Weighted clusters for a compass–Heisenberg-type model on an eight-coordinated hexagonal net, K = −1, J = 0.3

Spins 1/2 with Pauli matrices σ = (X, Y, Z) sit on an infinite eight-coordinated hexagonal net. Its 3D cell has three sites (A1 to A3), and A2(0,1,0) is A2 shifted by (0,1,0) cells. Each cell's twelve bonds are equivalent, with K = −1: x-bonds A1–A2, A1–A2(0,1,0), A1–A2(0,0,2), A1–A2(0,1,2); y-bonds A1–A3(−1,0,1), A1–A3(−1,0,−1), A1–A3(0,1,1), A1–A3(0,1,−1); z-bonds A2–A3, A2–A3(−1,0,0), A2–A3(0,0,−2), A2–A3(−1,0,−2).
H = Σ K σᵞᵢσᵞⱼ + J Σ σᵢ·σⱼ counts each bond once, with J = 0.3. Here γ is the bond's own axis. Bound the ground-state energy per site, e.

Bounds are rounded outwards (lower ones down, upper ones up), and a tiny safety margin can shift even round values. Unless stated otherwise, gaps and percentages come from the printed numbers.

Let k be the mean of ⟨σᵞσᵞ⟩ over the bonds and c that of ⟨σ·σ⟩ over the bonds. Then e = −4k + 1.2 c. A symmetry that permutes the bonds' axes permutes X, Y and Z with them, by a rotation that includes time reversal if the permutation is odd. One bond is diagonal in Bell states, with levels 0.1, 1.3, −0.7, −0.7. Term by term, e ≥ −4 × 0.7 = −2.8000.

Any state bounds e from above. These repeat a unit along the given cell vectors, perhaps with commuting or disjoint gates on top, so that interval arithmetic can evaluate them on the infinite lattice.
optimized unit | repeated by | e ≤
three unentangled spins | (1,0,0) (0,1,0) (0,0,1) | −1.8 + 10⁻⁶
three spins with 12 commuting gates exp(−iθSᶻSᶻ), one a bond, in local axes | (1,0,0) (0,1,0) (0,0,1) | −1.8197
one 15-site cluster | (1,1,−2) (1,0,1) (0,1,2) | −1.8090
one 15-site cluster joined by three 4-site and one 3-site gate | (1,1,−3) (1,0,0) (0,1,2) | −1.8137

For Anderson's cluster bound, spread one cell's total couplings, −12 for k and 3.6 for c, over the matching terms in a cluster, to make an operator W. Averaged over its symmetry copies, ⟨W⟩ = 3e in the ground state, so e ≥ λ/3 for its lowest eigenvalue λ. The weights can be tuned, and other terms added with weights that cancel over equivalent places, since neither changes that average. These are six of 50 clusters tried with tuned weights, each the best trade-off of bound and simplicity in its size range, except V, picked as a weaker contrast:
I, a bond with two of its 14 neighbours: A1, A2, A3(−1,0,1), A3(−1,0,−2)
II, a square with two of its 22 neighbours and one further site: A1, A2, A3, A2(0,0,2), A1(0,−1,1), A3(−1,0,1), A2(0,0,3)
III, a square with four of its 22 neighbours and one further site: A1, A2, A3, A2(0,0,2), A1(1,0,1), A1(1,0,−1), A3(0,1,1), A3(0,1,−1), A2(1,1,1)
IV, a square with four of its 22 neighbours and three further sites: A1, A2, A3, A2(0,0,2), A1(0,−1,1), A1(0,−1,−1), A3(−1,0,1), A3(−1,0,−1), A2(0,0,1), A2(0,0,−1), A2(0,0,3)
V, A1 with its eight neighbours and two further sites: A1, A2, A2(0,1,0), A2(0,0,2), A3(−1,0,1), A3(−1,0,−1), A3(0,1,1), A3(0,1,−1), A2(0,1,2), A1(0,0,2), A1(0,0,−2)
VI, a square with six of its 22 neighbours and three further sites: A1, A2, A3, A2(0,0,2), A1(0,−1,1), A1(0,−1,−1), A3(−1,0,1), A3(−1,0,−1), A2(0,0,1), A1(0,−1,0), A3(−1,0,0), A2(0,0,−1), A2(0,0,3)

The table has certified lower bounds on e, with the number of free weights in brackets. The gap is from a row's best bound to the best trial state's energy, relative to that energy's magnitude, 1.8197.
cluster | sites | bonds | equal weights | tuned weights | added pair terms | added four-site terms | gap | seconds
I | 4 | 3 | −2.2462 | −2.1867 (2) | −2.1100 (5) | none free | 16% | 0.1
II | 7 | 8 | −1.9895 | −1.9491 (6) | −1.9383 (20) | −1.9322 (92) | 6.2% | 2
III | 9 | 12 | −1.9025 | none free | −1.8981 (3) | −1.8936 (25) | 4.1% | 1
IV | 11 | 16 | −1.9393 | −1.8926 (6) | −1.8818 (31) | not run | 3.4% | 5
V | 11 | 16 | −2.1729 | −2.1684 (2) | −1.8826 (9) | not run | 3.5% | 1
VI | 13 | 20 | −1.9835 | −1.8916 (8) | −1.8766 (50) | not run | 3.1% | 64
On VI, tuned weights close 56% of the gap from −1.9835 and added pair terms 9.2%.

Number the sites of IV from 1 to 11. Each row's terms share its weight evenly.
for | terms | equal weight | mean in a ground state of that W | tuned weight
k | 1–2, 1–4, 2–3, 3–4 | −3 | 0.623 | −3.8
k | 1–7, 1–8, 3–5, 3–6 | −3 | 0.158 | −4
k | 5–9, 6–9, 7–9, 8–9 | −3 | 0.611 | −2.8
k | 5–11, 6–10, 7–11, 8–10 | −3 | 0.645 | −1.4
c | 1–2, 1–4, 2–3, 3–4 | 0.9 | 0.297 | 1.2
c | 1–7, 1–8, 3–5, 3–6 | 0.9 | −0.580 | 1.2
c | 5–9, 6–9, 7–9, 8–9 | 0.9 | 0.275 | 0.8
c | 5–11, 6–10, 7–11, 8–10 | 0.9 | 0.337 | 0.4
Equal weights let k be 0.158 on 1–7 but 0.645 on the equivalent 5–11. Tuning gives these two terms the weights −1.0 and −0.35, and both means become 0.505 in a mixture of the tuned W's lowest states. With these rounded weights, interval Cholesky factorization proves W ≥ −5.6798, so e ≥ −1.8933. The table's −1.8926 comes from a separate certificate, with the weights tuned to seven decimals.

That optimum still tells apart operators that the lattice makes equivalent. Added terms equalize the sets (a), (b) and (c) in turn, each the best of up to four tried, using seven of the 25 further free weights.
set | added terms | mean just before its turn | weight
(a) | X₂X₄, Z₂Z₄ | 0.475 | 0.13
(a) | X₅X₆, Z₇Z₈ | 0.492 | 0.36
(a) | Y₅Y₆, Y₇Y₈ | 0.458 | −0.14
(a) | X₉X₁₁, X₉X₁₀, Z₉Z₁₁, Z₉Z₁₀ | 0.450 | −0.35
(b) | Y₁Y₁₀, Y₁Y₁₁, Y₃Y₁₀, Y₃Y₁₁ | −0.206 | 0.42
(b) | X₃X₁₀, X₃X₁₁, Z₁Z₁₀, Z₁Z₁₁ | −0.246 | 0
(b) | Y₂Y₇, Y₄Y₈, Y₂Y₅, Y₄Y₆ | −0.243 | −0.21
(b) | X₂X₇, X₄X₈, Z₂Z₅, Z₄Z₆ | −0.244 | −0.21
(c) | X₁X₉, Z₃Z₉ | 0.310 | −0.21
(c) | X₄X₅, X₂X₆, Z₂Z₈, Z₄Z₇ | 0.348 | 0.21
The eight earlier weights are now −2.98, −3.64, −5.4, 0.02, 0.89, 1.24, 1.82, −0.35. With this rounding, W ≥ −5.6593, so e ≥ −1.8865, a gain of 0.0068. With unrounded weights, the three steps bring 33.9%, 43.6% and 22.5% of the gain. The table's −1.8818 comes from a separate certificate, with all 31 free weights tuned to seven decimals.

The best lower bound is the table's entry for VI with added pair terms, whose certificate isn't printed. So −1.8766 ≤ e ≤ −1.8197, which is 0.0197 to 0.0766 below the unentangled state's −1.8.
uncertified mean | optimum of cluster VI | best trial state | difference × coefficient in e
k | 0.4929 | 0.4278 | 0.2604
c | 0.0793 | −0.0904 | −0.2036
The last column adds up to 0.0568, which differs from cluster VI's gap of 0.0569 owing to rounding.

Retuning cluster IV, without added terms, at other values of J gives these bounds, beside its uncertified means:
J | e ≥ | k | c
−0.3 | −3.2104 | 0.57 | 0.76
−0.1 | −2.6416 | 0.59 | 0.66
0.1 | −2.1664 | 0.59 | 0.51
0.5 | −2.0001 | 0.33 | −0.33
0.7 | −2.3994 | 0.06 | −0.78
1.1 | −4.5477 | −0.44 | −1.43
Used as a trial state at another J, the original ground state has energy e + (4c)(J − 0.3), which can't be below that row's bound. Since e ≤ −1.8197, J = 0.5 gives c ≥ (−2.0001 + 1.8197)/0.8 ≥ −0.226 and J = 0.1 gives c ≤ (−2.1664 + 1.8197)/(−0.8) ≤ 0.434.